Delsarte–Yudin bounds for 52 axes on ℝP⁵ with the long-range repulsion −√r

N = 52 undirected axes in ℝ⁶ act as classical particles. Two at an angle θ have the distance r = sin θ. The energy E sums −√r over all 1326 pairs, and E₀ is its minimum.

Bounds are rounded outwards (lower ones down, upper ones up). Gaps come from the printed bounds, and shares of the gap are rounded so that they add up.

With t = cos²θ, a pair has f(t) = −(1 − t)^(1/4). The zonal polynomials of ℝP⁵ are P₁ = (6t − 1)/5, P₂ = (80t² − 48t + 3)/35, P₃ = (112t³ − 120t² + 30t − 1)/21, P₄ = (2304t⁴ − 3584t³ + 1680t² − 240t + 5)/165, … By the addition theorem, each structure factor S_k = 1 + (1/26) Σ_pairs P_k(t) is a sum of squares. For h = Σ c_k P_k,
E = 1352 c₀ − 26 h(1) + Σ_pairs (f − h) + 26 Σ_(k≥1) c_k S_k,
so E₀ ≥ 1352 c₀ − 26 h(1) if h ≤ f and c₁, c₂, … ≥ 0.

Where should h touch f? The uniform moments are ⟨t^j⟩ = 1/6, 1/16, 1/32, … If S₁ to S_m vanished, a particle's 51 partners would have Σ t^j = 52⟨t^j⟩ − 1 = 23/3, 9/4, 5/8, … up to j = m. Rule m, the Gauss or Radau quadrature for these sums, puts w partners at each root t of a polynomial. As f's derivatives are nonnegative, its Hermite interpolant there is an h ≤ f. Each has c_k ≥ 0, and proves E₀ ≥ 26 Σ w f. The last column is the rule's own 1 + Σ w P_(m+1)(t), which no real configuration can make negative. All entries are calculated from the unrounded t and w.
m | polynomial | t (w) | f(t) | lower bound | S_(m+1)
1 | 153t − 23 | 0.150 (51) | −0.9601 | −1273.09 | −2.5
2 | t(92t − 27) | 0 (24.88), 0.293 (26.12) | −1.000, −0.9168 | −1269.500 | 0.19
At m = 3, 620t² − 162t − 3 has a root outside (0, 1). Rule 2 has S₄ = 2.7, S₅ = −0.19, S₆ = 1.3, S₇ = 1.1, S₈ = 1.0.

For an explicit h of degree 2, round the nodes to 0, 0.3, 0.3 (doubled where h is tangent). Calculated unrounded and shown to 6 decimals, f's divided differences are
order 0: −1, −0.914691, −0.914691
order 1: 0.284363, 0.326675
order 2: 0.141043
h = −1 + 0.284363t + 0.141043t(t − 0.3)
= −1 + 0.24205t + 0.141043t²
= −0.950843 + 0.27223 P₁ + 0.061706 P₂.
Here f − h = t(t − 0.3)² f⁽³⁾(ξ)/6 ≥ 0, h(1) = −0.616907 and E₀ ≥ −1269.51.

Rule 2 violates S₅ ≥ 0. Linear programs go further, with h ≤ f proved in interval arithmetic.
degree | k > 2 held at S_k ≈ 0 | nearest shells t (w) with w ≥ 0.01, uncertified | lower bound | next S_k ≤ −0.002 (k ≤ 14) | seconds
5 | 5 | 0.005 (25.68), 0.298 (25.32) | −1269.477 | – | 0.06

The best of 1000 numerical descents has, numerically, 12 kinds of site, with t from 0 to 0.450. Its verified energy gives −1269.477 ≤ E₀ ≤ −1269.368. Random positions average −1258.66, so the correlation energy (the amount that the upper bound saves) is 10.71. Relative to the correlation energy, the gap is 35% at degree 1, 1.2% at 2 and 1.0% at 5.

Of the remaining gap of 0.109, Σ (f − h) supplies 63.7% (all shares are uncertified, and from unrounded values). Here the trial's pairs are assigned to the relaxed optimum's nearest shell in t:
r | partners, relaxed | partners, trial | share of gap
0.838 | 25.3 | 25.5 | 59.1%
0.998 | 25.7 | 25.5 | 4.6%
The S_k supply 36.3%. Forbidding P_k at degree 5 adds the last column to the relative gap. A 0 means zero within the solvers' tolerance.
k | c_k | relaxed S_k | trial S_k | share of gap | loss
1 | 0.271 | 0 | 7.2×10⁻⁶ | under 0.1% | 461%
2 | 0.0601 | 0 | 0.0064 | 9.3% | 32%
3 | 0 | 0.24 | 0.42 | 0% | 0
4 | 0 | 2.5 | 2.2 | 0% | 0
5 | 0.00483 | 0 | 0.23 | 27.0% | 0.22%

No slack term can exceed the gap, so a ground state has every r ≥ 0.3 (by interval bounds on the last f − h; the trial's least is 0.742) and S₁ ≤ 0.109/(26c₁) ≤ 0.016.